The occupation of 7a₁ in H₃CMg⁺ from density matrices under an energy cap

H₃CMg⁺ has C–Mg in that order along the threefold axis z, and one H in the yz plane. It has C–H = 1.10 Å, C–Mg = 2.10 Å and ∠HCMg = 106°. Ĥ is the Coulomb Hamiltonian of 8 electrons (12 more are frozen) in 8 orbitals: 5a₁² 2e⁴ 6a₁² of Hartree–Fock (RHF) in cc-pVDZ, and the lowest 4 of the 7 virtual combinations closest to the ANO-RCC-MB space. Its rounded integrals define a finite-basis problem, not the continuum one. Energies are in mEh, with totals counted from E(RHF) = −238.954 Eh. The Fock levels are 5a₁ −1083 (55% on C), 2e −724 (57% on C), 6a₁ −549 (57% on C), 7a₁ −215 (85% on Mg), 3e −117 (99% on Mg) and 8a₁ 77 (65% on Mg). Percentages are uncertified weights of orbitals on sets of like atoms and, below, of vectors in excitations i → a of the RHF determinant (only the largest are listed).

ψ is the lowest of 924 ¹A′ states (in Cs), and A is the occupation of 7a₁, the number of electrons in that orbital. Operators are projected on these states. Enclose ⟨A⟩ in ψ by semidefinite programs over the 616 elements of the one- and two-electron density matrices, given the electron number N, the spin S and an upper bound U on the energy. Bounds are rounded outwards. Widths are taken from the printed bounds; other table entries, intermediate steps and diagnostics use unrounded values.

The one-electron matrix of A has the rounded eigenvalues 0 (×7), 1. Filling the unrounded ones from either end with 4 pairs gives A₋ = 0 ≤ A ≤ A₊ = 2. Every state has ⟨O†O⟩ ≥ 0 for O ~ aa (D), a†a† (Q) and a†a (G), and ⟨O†O + OO†⟩ ≥ 0 for aaa (T1). For O ~ a†a that keep its spin and spatial symmetry, the eigenstate ψ also obeys 16 Brillouin equations ⟨[Ĥ, O]⟩ = 0 (B) and, being the lowest, stability, ⟨[O†, [Ĥ, O]]⟩ ≥ 0 (St). So ⟨A⟩ lies between the extremes of A over all density matrices that pass these tests and have ⟨Ĥ⟩ ≤ U; no gap is needed. With U = −25.72, from full CI, verified dual solutions give these intervals, whose widths are in units of 0.0753, the distance from RHF's 0 to the uncertified true 0.0753:
conditions | largest block | seconds | energy ≥ | ⟨A⟩ | width
D and occupations ≤ 2 | 24 | 0.53 | −1342 | [A₋, A₊] | 27
DQ | 24 | 0.96 | −50 | [0.00, 0.52] | 6.9
DQG | 40 | 3.2 | −26.22 | [0.050, 0.111] | 0.81
DQG + B | 40 | 3.1 | −26.22 | [0.052, 0.108] | 0.74
DQG + T1 | 94 | 13 | −25.97 | [0.056, 0.099] | 0.57
DQG + T1 + B | 94 | 11 | −25.97 | [0.058, 0.097] | 0.52

B removes 8.2% of the DQG width. It cannot raise the energy bound, since the relaxed set is closed under orbital rotations. T1 takes the distance from that bound to U from 0.5 to 0.25, for which a square-root law predicts a width of 0.061×√(0.25/0.5) ≈ 0.043; it is 0.043. Keeping occupations between 0 and 2, DQG + B gives [0.02, 0.24] without D, [0.03, 0.18] without Q and [0.00, 0.51] without G.

On states of this N and S, with the squares O†O sorted by O's spin, the DQG certificates read, with rounded multipliers, A − 0.050 ⪰ 0.0239(U − Ĥ) + squares, whose mean in ψ includes 55% from singlet G, 18% from triplet G and 16% from singlet D; and 0.111 − A ⪰ 0.0367(U − Ĥ) + squares, whose mean in ψ includes 57% from singlet G, 17% from triplet G and 13% from singlet D. DQG's extreme one-electron density matrices (uncertified) differ most in:
element | of A | at the minimum | in ψ | at the maximum
6a₁–7a₁ | 0 | 0.079 | 0.109 | 0.145
6a₁ | 0 | 1.928 | 1.901 | 1.865
7a₁ | 1 | 0.050 | 0.075 | 0.110
6a₁–8a₁ | 0 | 0.026 | 0.036 | 0.046
The minimum has |⟨[Ĥ, O]⟩| = 6.6 for the rotation of 6a₁ into 7a₁, and a violated doublet T1 condition, led by a(6a₁) a(6a₁) a(8a₁). The maximum has |⟨[Ĥ, O]⟩| = 7.9 for the rotation of 6a₁ into 7a₁, and a violated doublet T1 condition, led by a(6a₁) a(6a₁) a(8a₁).

Looser caps give these intervals, beside the extremes over genuine states under the same cap:
cap U | all ¹A′ states (uncertified) | DQG | DQG + B | DQG + B + St
none | – | [A₋, A₊] | [A₋, A₊] | [A₋, 1.82]
0 (RHF) | [0.00, 0.44] | [A₋, 0.46] | [A₋, 0.43] | [A₋, 0.43]
−25.3 (CISD) | [0.051, 0.105] | [0.042, 0.124] | [0.044, 0.120] | [0.044, 0.120]
−25.72 (full CI) | [0.0721, 0.0787] | [0.050, 0.111] | [0.052, 0.108] | [0.052, 0.108]